When does the finite-range well (1 − r²)/r^(3/2) first bind in two dimensions, |m| = 1? Pointwise and averaged bounds

Take H = −∇² − g v(r) (ħ = 1, mass ½) in the continuum in two dimensions, with v(r) = (1 − r²)/r^(3/2) for r < 1 and v = 0 beyond. Bound states with |m| = 1 appear at g = g₁, g₂, …. Write the radial function at zero energy as r f, and bound g₁ by iterating from f₀ = 1 − 2r/3. Compare the start 1 − r²/2, and the case of |m| = 2.

Bounds are rounded outwards (lower ones down, upper ones up), and Temple's parameter ρ is rounded down. Errors and gaps come from the printed numbers.

Let h = Gf be the bounded solution of −h″ − 3h′/r = v f on r ≤ 1 with h′(1) = −2h(1), which joins on to the radial function 1/r outside. G has a positive kernel and eigenvalues 1/gⱼ, so g₁ lies between the extremes of f/Gf for any positive f (Collatz–Wielandt). Put fₙ₊₁ = Gfₙ.

v f₀ = 1/r^(3/2) − 2/(3√r) − √r + 2r^(3/2)/3
f₁ = 212/315 − 4√r/5 + 8r^(3/2)/63 + 4r^(5/2)/45 − 8r^(7/2)/231
f₀/f₁ has its minimum 1/(212/315) = 315/212 ≈ 1.4858 at r = 0, and has its maximum (1/3)/(188/3465) = 1155/188 ≈ 6.1436 at r = 1.
v f₁ = 212/(315r^(3/2)) − 4/(5r) + 8/63 − 212√r/315 + 8r/9 − 16r²/99 − 4r³/45 + 8r⁴/231
f₂ = 15182/51975 − 848√r/1575 + 4r/15 − r²/63 + 848r^(5/2)/14175 − 8r³/135 + 2r⁴/297 + 4r⁵/1575 − r⁶/1386
f₁/f₂ has its minimum (212/315)/(15182/51975) = 17490/7591 ≈ 2.3040 at r = 0, and has its maximum (188/3465)/(4241/311850) = 16920/4241 ≈ 3.9896 at r = 1.
v f₂ = 15182/(51975r^(3/2)) − 848/(1575r) + 4/(15√r) − 16007√r/51975 + 1696r/2835 − 44r^(3/2)/135 + 47r^(5/2)/2079 − 848r³/14175 + 292r^(7/2)/4725 − 31r^(9/2)/4158 − 4r^(11/2)/1575 + r^(13/2)/1386
f₃ = 54160894/516891375 − 60728√r/259875 + 848r/4725 − 16r^(3/2)/315 + 64028r^(5/2)/2338875 − 1696r³/42525 + 16r^(7/2)/945 − 188r^(9/2)/243243 + 848r⁵/496125 − 1168r^(11/2)/779625 + 62r^(13/2)/459459 + 16r^(15/2)/448875 − 2r^(17/2)/247401
f₂/f₃ has its minimum (15182/51975)/(54160894/516891375) = 75492495/27080447 ≈ 2.7877 at r = 0, and has its maximum (4241/311850)/(261421702/68746552875) ≈ 3.5763 at r = 1. Then f₄ is found in the same way, but not written out.

G is symmetric, so aᵢ₊ⱼ = ∫₀¹ r³ v fᵢ fⱼ dr depends only on i + j, and each aₖ/aₖ₊₁ is a Rayleigh quotient above g₁.
a₀ = 2/5 − 8/21 − 10/81 + 8/33 − 8/117 = 28232/405405 ≈ 0.06963900
a₁ = 746/40425 ≈ 0.01845393, a₀/a₁ = 494060/130923 ≈ 3.773668
a₂ ≈ 0.005255511, a₁/a₂ ≈ 3.511348
a₃ ≈ 0.001537306, a₂/a₃ ≈ 3.418650
a₄ ≈ 0.0004545812, a₃/a₄ ≈ 3.381807

Temple's inequality needs a number ρ ≤ g₂. Here Tr G = ∫₀¹ r v dr/2 = 4/5 = 0.8, so g₁ ≤ a₁/a₂ ≤ 3.512 gives g₂ ≥ 1/(4/5 − 1/3.512) ≥ 1.94, which is no use, being below g₁. Likewise Tr G² = 16/135 ≈ 0.11852 gives g₂ ≥ 5.16. With ρ = 5.16, g₁ ≥ (ρaₖ₊₁ − aₖ)/(ρaₖ₊₂ − aₖ₊₁) if the numerator is positive, and k = 0 gives about 0.0255833/0.00866451. The row for fₙ gives the extremes of fₙ₋₁/fₙ, and then Temple's lower and Rayleigh's upper bound from the unrounded moments up to a₂ₙ, each pair with its relative gap.

iterate | least ratio | greatest | gap/g₁ | Temple | Rayleigh | gap/g₁
f₁ | 1.48 | 6.15 | 139% | 2.95 | 3.52 | 17%
f₂ | 2.30 | 3.99 | 50% | 3.311 | 3.382 | 2.1%
f₃ | 2.78 | 3.58 | 24% | 3.3471 | 3.3597 | 0.38%
f₄ | 3.06 | 3.443 | 11% | 3.3529 | 3.3554 | 0.075%

A validated node count gives 3.35432 < g₁ < 3.35433, and g₂ ≈ 7.476. Measured from the middle of that interval, the last step divided the least ratio's error by 2.0 and Rayleigh's by 5.0. Knowing g₂ ≥ 7.47 would raise Temple's bound at f₂ to 3.3513, and cut its error from 1.3% to 0.090%.

Starting instead from f₀ = 1 − r²/2:
v f₀ = 1/r^(3/2) − 3√r/2 + r^(5/2)/2
f₁ = 34/45 − 4√r/5 + 2r^(5/2)/15 − 2r^(9/2)/117
f₀/f₁ has its minimum 1/(34/45) = 45/34 ≈ 1.3235 at r = 0, and has its maximum (1/2)/(14/195) = 195/28 ≈ 6.9643 at r = 1.
v f₁ = 34/(45r^(3/2)) − 4/(5r) − 34√r/45 + 14r/15 − 88r³/585 + 2r⁵/117
f₂ = 7088/20475 − 136√r/225 + 4r/15 + 136r^(5/2)/2025 − 14r³/225 + 88r⁵/20475 − 2r⁷/7371
f₁/f₂ has its minimum (34/45)/(7088/20475) = 7735/3544 ≈ 2.1826 at r = 0, and has its maximum (14/195)/(128/7371) = 1323/320 ≈ 4.1344 at r = 1.
a₀ = 2/5 − 4/9 + 5/26 − 1/34 = 1178/9945 ≈ 0.1184515
a₁ = 68/225 − 4/15 − 34/135 + 4/15 + 34/585 − 361/4095 + 2/195 − 1/1287 = 20144/675675 ≈ 0.02981315, a₀/a₁ = 680295/171224 ≈ 3.973129
a₂ ≈ 0.008332124, a₁/a₂ ≈ 3.578097
So a₁/a₂ gives g₁ ≤ 3.58, an error of 6.7% instead of 4.9%, and f₁/f₂ lies between 2.18 and 4.14, a gap of 58% instead of 50%.

For |m| = 2, the radial function is r²f, −h″ − 5h′/r = v f with h′(1) = −4h(1), and aᵢ₊ⱼ = ∫₀¹ r⁵ v fᵢ fⱼ dr. From f₀ = 1 − 4r/5:
v f₀ = 1/r^(3/2) − 4/(5√r) − √r + 4r^(3/2)/5
f₁ = 34/105 − 4√r/9 + 16r^(3/2)/165 + 4r^(5/2)/65 − 16r^(7/2)/525
f₀/f₁ has its minimum 1/(34/105) = 105/34 ≈ 3.0882 at r = 0, and has its maximum (1/5)/(238/32175) = 6435/238 ≈ 27.038 at r = 1.
v f₁ = 34/(105r^(3/2)) − 4/(9r) + 16/165 − 34√r/105 + 296r/585 − 736r²/5775 − 4r³/65 + 16r⁴/525
f₂ = 6074/96525 − 136√r/945 + 4r/45 − 4r²/495 + 136r^(5/2)/6825 − 296r³/12285 + 23r⁴/5775 + 4r⁵/2925 − 4r⁶/7875
f₁/f₂ has its minimum (34/105)/(6074/96525) = 109395/21259 ≈ 5.1458 at r = 0, and has its maximum (238/32175)/(1669/3378375) = 24990/1669 ≈ 14.973 at r = 1.
a₀ = 2/9 − 16/55 − 18/325 + 16/75 − 32/425 = 1528/109395 ≈ 0.01396773
a₁ = 232/225225 ≈ 0.001030081, a₀/a₁ = 6685/493 ≈ 13.55984
a₂ ≈ 0.00008633289, a₁/a₂ ≈ 11.93150
a₃ ≈ 7.675416×10⁻⁶, a₂/a₃ ≈ 11.24798
a₄ ≈ 7.031706×10⁻⁷, a₃/a₄ ≈ 10.91544
Tr G³ = 8/7007 ≈ 0.0011417 and g₁ ≤ a₁/a₂ ≤ 11.94 allow ρ = 12.1. Temple's quotient at f₂ is about (6.53965×10⁻⁶)/(8.32949×10⁻⁷), so the moments give 7.8 ≤ g₁ ≤ 10.92, while f₁/f₂ lies between 5.1 and 15.0. These gaps are 30% and 94% of the node count's g₁ ≈ 10.51.